A quantum dot of 16 unit cubes in two layers

Layer 1:
· · · A B
C D E F G
H I J · ·

Layer 2:
· · · · ·
K L M · ·
N O P · ·

Layers are stacked along z, with x to the right and y up the page. Bound the lowest eigenvalue λ of the continuum −∇² in the union of A to P, with ψ = 0 on its surface. Where is the coarse lower bound's slack?

Bounds are rounded outwards (lower ones down, upper ones up). Gaps come from the printed bounds.

Enlarging the dot lowers λ, so the enclosing 5×3×2 box gives λ ≥ π²(1/25 + 1/9 + 1/4) ≥ 3.958. The ball of the same volume 16, with a radius just under 1.5632, lies lower too (Faber–Krahn), so λ ≥ π²/1.5632² ≥ 4.038. Along a wall-to-wall chord of length ℓ, the kinetic energy is at least π²/ℓ² per unit probability. Summed over the axis-parallel chords through a point, 1/ℓ² is 1/25 + 1/4 + 1/4 = 27/50 in C, D and E; 1/9 + 1/4 + 1/4 = 11/18 in H, I, J, K, L, M, N, O and P; 1/25 + 1/4 + 1 = 129/100 in F and G; 1/4 + 1/4 + 1 = 3/2 in A and B. So λ ≥ 27π²/50 ≥ 5.329.

A plane section, which costs at least its own lowest level (certified separately), can replace two of the chords. Each cube then pays for its section and for the chord normal to it.

normal | sections and their lower bounds | a cheapest cube | λ ≥
x | CHKN, DILO, EJMP 4.93; AF, BG 12.33 | C: 4.93 + π²/25 | 5.32
y | CDEFGKLM 3.49; HIJNOP 3.56; AB 12.33 | C: 3.49 + π²/4 | 5.95
z | ABCDEFGHIJ 3.48; KLMNOP 3.56 | C: 3.48 + π²/4 | 5.94

The inscribed 3×2×2 box CDEHIJKLMNOP gives λ ≤ 11π²/18 ≤ 6.032. A better trial state mixes the normalized ground states of two boxes, each extended by zero: u₁ on CDEHIJKLMNOP (3×2×2, level 6.032) and u₂ on CDEFG (5×1×1, level 20.14). Where they overlap, (∫uᵢuⱼ, ∫∇uᵢ·∇uⱼ) is (0.263, 1.41) for u₁u₂. These are rounded to the safe side, and ψ = 100u₁ + u₂ has ∫ψ² ≥ 10053.6 and ∫|∇ψ|² ≤ 60622.14, so λ ≤ 6.030.

Hersch's method gives each shared face its own number p, and adds p∫ψ² over that face to the energy on one side and −p∫ψ² on the other, which changes nothing in total. Each cube then separates into intervals with these Robin coefficients at their ends (∞ at walls), and λ is at least the lowest cube's level. The table gives each interval's two coefficients and its ground state, with rounded constants and coordinates measured within the cube, and adds up the exact levels, each rounded down.

cube | x ends: ground state | y | z | level ≥
A | (∞, 2.902): sin(2.44x) | (−3.149, ∞): sinh(3.14(1−y)) | (∞, ∞): sin(πz) | 5.963 − 9.842 + 9.869 = 5.990
B | (−2.902, ∞): sinh(2.88(1−x)) | (1.253, ∞): sin(2.11(1−y)) | (∞, ∞): sin(πz) | −8.317 + 4.440 + 9.869 = 5.992
C | (∞, −0.624): sin(1.02x) | (0.002, ∞): sin(1.57(1−y)) | (∞, 0.002): sin(1.57z) | 1.046 + 2.471 + 2.471 = 5.988
D | (0.624, 0.569): cos(1.04x − 0.54) | (−0.007, ∞): sin(1.57(1−y)) | (∞, −0.007): sin(1.57z) | 1.082 + 2.453 + 2.453 = 5.988
E | (−0.569, 3.16): sin(0.648(1−x) + 0.20) | (0.164, ∞): sin(1.67(1−y)) | (∞, 0.164): sin(1.67z) | 0.419 + 2.784 + 2.784 = 5.987
F | (−3.16, 1.863): cosh(3.16(1−x) + 0.68) | (∞, 3.149): sin(2.48y) | (∞, ∞): sin(πz) | −10.005 + 6.127 + 9.869 = 5.991
G | (−1.863, ∞): sinh(1.75(1−x)) | (∞, −1.253): sinh(0.894y) | (∞, ∞): sin(πz) | −3.080 − 0.799 + 9.869 = 5.990
H | (∞, −0.618): sin(1.03x) | (∞, −0.002): sin(1.57y) | (∞, −0.001): sin(1.57z) | 1.062 + 2.463 + 2.465 = 5.990
I | (0.618, 0.519): cos(1.02x − 0.55) | (∞, 0.007): sin(1.58y) | (∞, 0.003): sin(1.57z) | 1.035 + 2.481 + 2.473 = 5.989
J | (−0.519, ∞): sin(1.15(1−x)) | (∞, −0.164): sin(1.46y) | (∞, 0.042): sin(1.60z) | 1.311 + 2.128 + 2.550 = 5.989
K | (∞, −0.618): sin(1.03x) | (−0.001, ∞): sin(1.57(1−y)) | (−0.002, ∞): sin(1.57(1−z)) | 1.062 + 2.465 + 2.463 = 5.990
L | (0.618, 0.519): cos(1.02x − 0.55) | (0.003, ∞): sin(1.57(1−y)) | (0.007, ∞): sin(1.58(1−z)) | 1.035 + 2.473 + 2.481 = 5.989
M | (−0.519, ∞): sin(1.15(1−x)) | (0.042, ∞): sin(1.60(1−y)) | (−0.164, ∞): sin(1.46(1−z)) | 1.311 + 2.550 + 2.128 = 5.989
N | (∞, −0.622): sin(1.03x) | (∞, 0.001): sin(1.57y) | (0.001, ∞): sin(1.57(1−z)) | 1.051 + 2.469 + 2.469 = 5.989
O | (0.622, 0.553): cos(1.03x − 0.54) | (∞, −0.003): sin(1.57y) | (−0.003, ∞): sin(1.57(1−z)) | 1.067 + 2.461 + 2.461 = 5.989
P | (−0.553, ∞): sin(1.11(1−x)) | (∞, −0.042): sin(1.54y) | (−0.042, ∞): sin(1.54(1−z)) | 1.227 + 2.382 + 2.382 = 5.991

Hence λ ≥ 5.987, set by E, which beats the planes' 5.95. Subdividing tightens this. Each row below uses the optimal p on its grid for the lower bound, and Rayleigh–Ritz with piecewise triquadratic functions for the upper one. Graded parts grow as 1:3:5 from both ends.

parts per side | numbers p | functions | lower | upper | gap/upper | time
1 | 25 | 55 | 5.990 | 6.057 | 1.1% | 10 ms
2 equal | 292 | 695 | 6.000 | 6.017 | 0.28% | 60 ms
4 equal | 2704 | 6799 | 6.0061 | 6.0130 | 0.11% | 0.8 s
4 graded | 2704 | 6799 | 6.0080 | 6.0130 | 0.083% | 0.8 s
6 graded | 9540 | 24455 | 6.0098 | 6.0122 | 0.040% | 8.4 s

With undivided cubes, the best p makes all 16 levels equal, and their Lagrange multipliers act as probabilities. On the best trial state the 16 inequalities have a total slack of 6.0122 − 5.990 ≈ 0.022. The shares, uncertified, are:

cube | multiplier | trial probability | slack
D | 14.9% | 15.1% | 0.2%
I, L (each) | 15.0% | 15.1% | 0.7%
O | 14.9% | 15.1% | 0.3%
E | 6.0% | 5.4% | 77.2%
J, M (each) | 5.2% | 5.0% | 3.7%
P | 5.1% | 5.0% | 0.3%
C, N (each) | 4.7% | 4.8% | 0.1%
H, K (each) | 4.6% | 4.8% | <0.1%
F | 0.1% | <0.1% | 12.8%
the other three together | <0.1% | <0.1% | 0.2%